The number of promoted electrons in HOAs from density matrices under an energy cap

HOAs lies in the yz plane, with z pointing from O to As and H on the +y side. It has O–H = 0.97 Å, O–As = 1.78 Å and ∠HOAs = 110°. Ĥ is the Coulomb Hamiltonian of 10 electrons (32 more are frozen) in 8 orbitals: 13a′² 14a′² 5a″² 15a′² 16a′² of Hartree–Fock (RHF) in cc-pVDZ, and the 3 virtual combinations closest to the STO-3G space. Its rounded integrals define a finite-basis problem, not the continuum one. Energies are in mEh, with totals counted from E(RHF) = −2309.549 Eh. The Fock levels are 13a′ −768 (52% on As), 14a′ −636 (66% on O), 5a″ −522 (91% on O), 15a′ −501, 16a′ −279 (95% on As), 6a″ 63 (91% on As), 17a′ 304 (68% on As) and 18a′ 567 (59% on H). Percentages are uncertified weights of orbitals on atoms and, below, of vectors in excitations i → a of the RHF determinant (only the largest are listed).

ψ is the lowest of 616 ¹A′ states (in Cs), and A is the number of promoted electrons, the total occupation of the orbitals that RHF leaves empty. Operators are projected on these states. Enclose ⟨A⟩ in ψ by semidefinite programs over the 616 elements of the one- and two-electron density matrices, given the electron number N, the spin S and an upper bound U on the energy. Bounds are rounded outwards. Widths are taken from the printed bounds; other table entries, intermediate steps and diagnostics use unrounded values.

The one-electron matrix of A has the rounded eigenvalues 0 (×5), 1 (×3). Filling the unrounded ones from either end with 5 pairs gives A₋ = 0 ≤ A ≤ A₊ = 6. Every state has ⟨O†O⟩ ≥ 0 for O ~ aa (D), a†a† (Q) and a†a (G), and ⟨O†O + OO†⟩ ≥ 0 for aaa (T1). For O ~ a†a that keep its spin and spatial symmetry, the eigenstate ψ also obeys 16 Brillouin equations ⟨[Ĥ, O]⟩ = 0 (B) and, being the lowest, stability, ⟨[O†, [Ĥ, O]]⟩ ≥ 0 (St). So ⟨A⟩ lies between the extremes of A over all density matrices that pass these tests and have ⟨Ĥ⟩ ≤ U; no gap is needed. With U = −60.00, from full CI, verified dual solutions give these intervals, whose widths are in units of 0.120, the distance from RHF's 0 to the uncertified true 0.120:
conditions | largest block | seconds | energy ≥ | ⟨A⟩ | width
D and occupations ≤ 2 | 24 | 0.65 | −5892 | [A₋, A₊] | 50
DQ | 24 | 1.2 | −649 | [0.00, 4.20] | 35
DQG | 40 | 3.2 | −69.4 | [0.05, 0.44] | 3.3
DQG + B | 40 | 2.9 | −69.4 | [0.05, 0.44] | 3.3
DQG + T1 | 94 | 11 | −65.2 | [0.06, 0.33] | 2.3
DQG + T1 + B | 94 | 11 | −65.2 | [0.06, 0.33] | 2.3

B removes under 3% of the DQG width. It cannot raise the energy bound, since the relaxed set is closed under orbital rotations. T1 takes the distance from that bound to U from 9.4 to 5.2, for which a square-root law predicts a width of 0.39×√(5.2/9.4) ≈ 0.29; it is 0.27. Keeping occupations between 0 and 2, DQG + B gives [0.04, 0.49] without D, [0.03, 1.42] without Q and [0.00, 4.17] without G.

On states of this N and S, with the squares O†O sorted by O's spin, the DQG certificates read, with rounded multipliers, A − 0.05 ⪰ 0.00357(U − Ĥ) + squares, whose mean in ψ includes 46% from singlet G, 23% from singlet Q and 16% from triplet G; and 0.44 − A ⪰ 0.0231(U − Ĥ) + squares, whose mean in ψ includes 44% from singlet G, 29% from singlet Q and 14% from triplet G. DQG's extreme one-electron density matrices (uncertified) differ most in:
element | of A | at the minimum | in ψ | at the maximum
6a″ | 1 | 0.021 | 0.066 | 0.348
16a′ | 0 | 1.997 | 1.979 | 1.705
5a″–6a″ | 0 | 0.044 | 0.104 | 0.126
5a″ | 0 | 1.988 | 1.969 | 1.952
The minimum has |⟨[Ĥ, O]⟩| = 25 for the rotation of 5a″ into 6a″, and a violated doublet T1 condition, led by a(13a′) a(17a′) a(6a″). The maximum has |⟨[Ĥ, O]⟩| = 11 for the rotation of 5a″ into 6a″, and a violated doublet T1 condition, led by a(13a′) a(17a′) a(15a′).

Looser caps give these intervals, beside the extremes over genuine states under the same cap:
cap U | all ¹A′ states (uncertified) | DQG | DQG + B | DQG + B + St
none | – | [A₋, A₊] | [A₋, A₊] | [A₋, 4.65]
0 (RHF) | [0.00, 1.26] | [A₋, 1.51] | [A₋, 1.51] | [A₋, 1.51]
−56.1 (CISD) | [0.06, 0.25] | [0.04, 0.53] | [0.04, 0.52] | [0.04, 0.52]
−60.00 (full CI) | [0.1168, 0.1228] | [0.05, 0.44] | [0.05, 0.44] | [0.05, 0.44]

With no cap, B and St leave 78% of DQG's interval, and B alone 100%. Every other configuration has A ≥ 1, so the RHF determinant has a weight of at least 0.67 in ψ.